Diffusion coefficient of an exclusion process with neighbour-dependent hopping

Each site of an infinite chain is empty (0) or holds a particle (1). Strings of adjacent sites change at these rates:
0100 ⇌ 0010: 1 both ways
0101 ⇌ 0011: 1 both ways
1100 ⇌ 1010: 10 both ways
In equilibrium the sites are independent, and 0, 1 have probabilities 1/2, 1/2. Particles are conserved, so there is no gap: if nothing else is conserved, hydrodynamics predicts that a wave of small wave number k relaxes at the rate Dk². Bound the Green–Kubo coefficient D.

Bounds are rounded outwards (lower ones down, upper ones up). Percentages come from the printed bounds, and the one after “at least” is rounded down.

The density is 1/2, and the particle number's variance per site is χ = 1/4. By the Varadhan–Spohn formula, Dχ is the infimum of ΣPc(d + δG)². The sum is over the forward moves, of probability P, rate c and particle displacement d, and δG is the change in any weighted count G of local patterns. G = 0 gives Dχ ≤ (1/16) + (1/16) + (1/16)(10) = 3/4, so D ≤ 3.

Upper bounds. Let N count a pattern, with * for any site. Scaling one count optimally removes b²/A, where b = ΣPc·d·δG and A = ΣPc·δG². For G = N(11), the flux Pc splits by (d, δG) as (1, −1): 5/8, (1, 0): 1/16, (1, 1): 1/16. The best distinct gains from a pattern of up to 4 sites that contains no 0, alone or less its mirror image:
G | b | A | D ≤
N(11) | −9/16 | 11/16 | 1.160
N(1*1) | 9/16 | 17/16 | 1.809
N(111) | −9/32 | 11/32 | 2.080
N(11*1) | 5/32 | 13/64 | 2.520
N(1111) | −9/64 | 11/64 | 2.540
N(1*11) − N(11*1) | −5/16 | 15/32 | 2.167
Together, N(11) and N(1*11) − N(11*1) have A = [[22,9], [9,15]]/32 and b = (−9/16, −5/16). The weights −A⁻¹b = (60/83, 58/249) remove b·A⁻¹b, and give D ≤ 1.083.

Lower bounds. Take other reversible rates a, of either sign, on the same moves, such that forward minus backward rates in a window equal h(window less its last site) − h(window less its first). Then ΣPa·δG = 0 for every G, and Cauchy–Schwarz gives Dχ ≥ (ΣPad)²/Σ(Pa²/c).
With each rule padded to 4 sites, take a = 2 for 0100→0010, 1 for 0101→0011, 1 for 1100→1010. Then h = 2[*1*] − [*11] + [1*1] − [11*], where brackets test a pattern. So Dχ ≥ (1/4)²/(51/160), and D ≥ 40/51.
With each rule padded to 6 sites, take a = 5 for 001000→000100, 8 for 001001→000101, 8 for 101000→100100, 11 for 101001→100101, 4 for 001010→000110, 4 for 001011→000111, 7 for 101010→100110, 7 for 101011→100111, 4 for 011000→010100, 7 for 011001→010101, 4 for 111000→110100, 7 for 111001→110101. Then h = 5[**1**] + 3[**1*1] − [**11*] − 3[**111] − 3[*1**1] + 4[*1*1*] + 3[*1*11] − [*11**] − 3[*111*] − 3[1**1*] + 3[1*1**] + 3[11*1*] − 3[111**]. So Dχ ≥ (19/16)²/(417/64), and D ≥ 361/417.

Optimizing over all patterns, or all such rates, within a window:
sites | independent choices of a | D ≥ | D ≤ | seconds
2 | – | – | 1.160 | <0.01
3 | – | – | 1.160 | <0.01
4 | 1 | 0.7843 | 1.020 | <0.01
5 | – | – | 1.019 | 0.01
6 | 2 | 0.8659 | 1.012 | 0.03
7 | – | – | 1.010 | 0.1
8 | 5 | 0.9793 | 1.006 | 0.7
10 | 14 | 0.9913 | – | 1

So 0.9913 ≤ D ≤ 1.006, a width of 1.5% of the upper bound. The uncorrelated estimate G = 0 is too high by at least 198%. With the same rates at other densities (a on 8 sites, G on 7):
density | bound from G = 0 | D ≥ | D ≤
1/10 | 1.800 | 1.111 | 1.116
1/4 | 2.625 | 1.136 | 1.157
3/4 | 2.125 | 0.6512 | 0.6606
9/10 | 1.000 | 0.3167 | 0.3177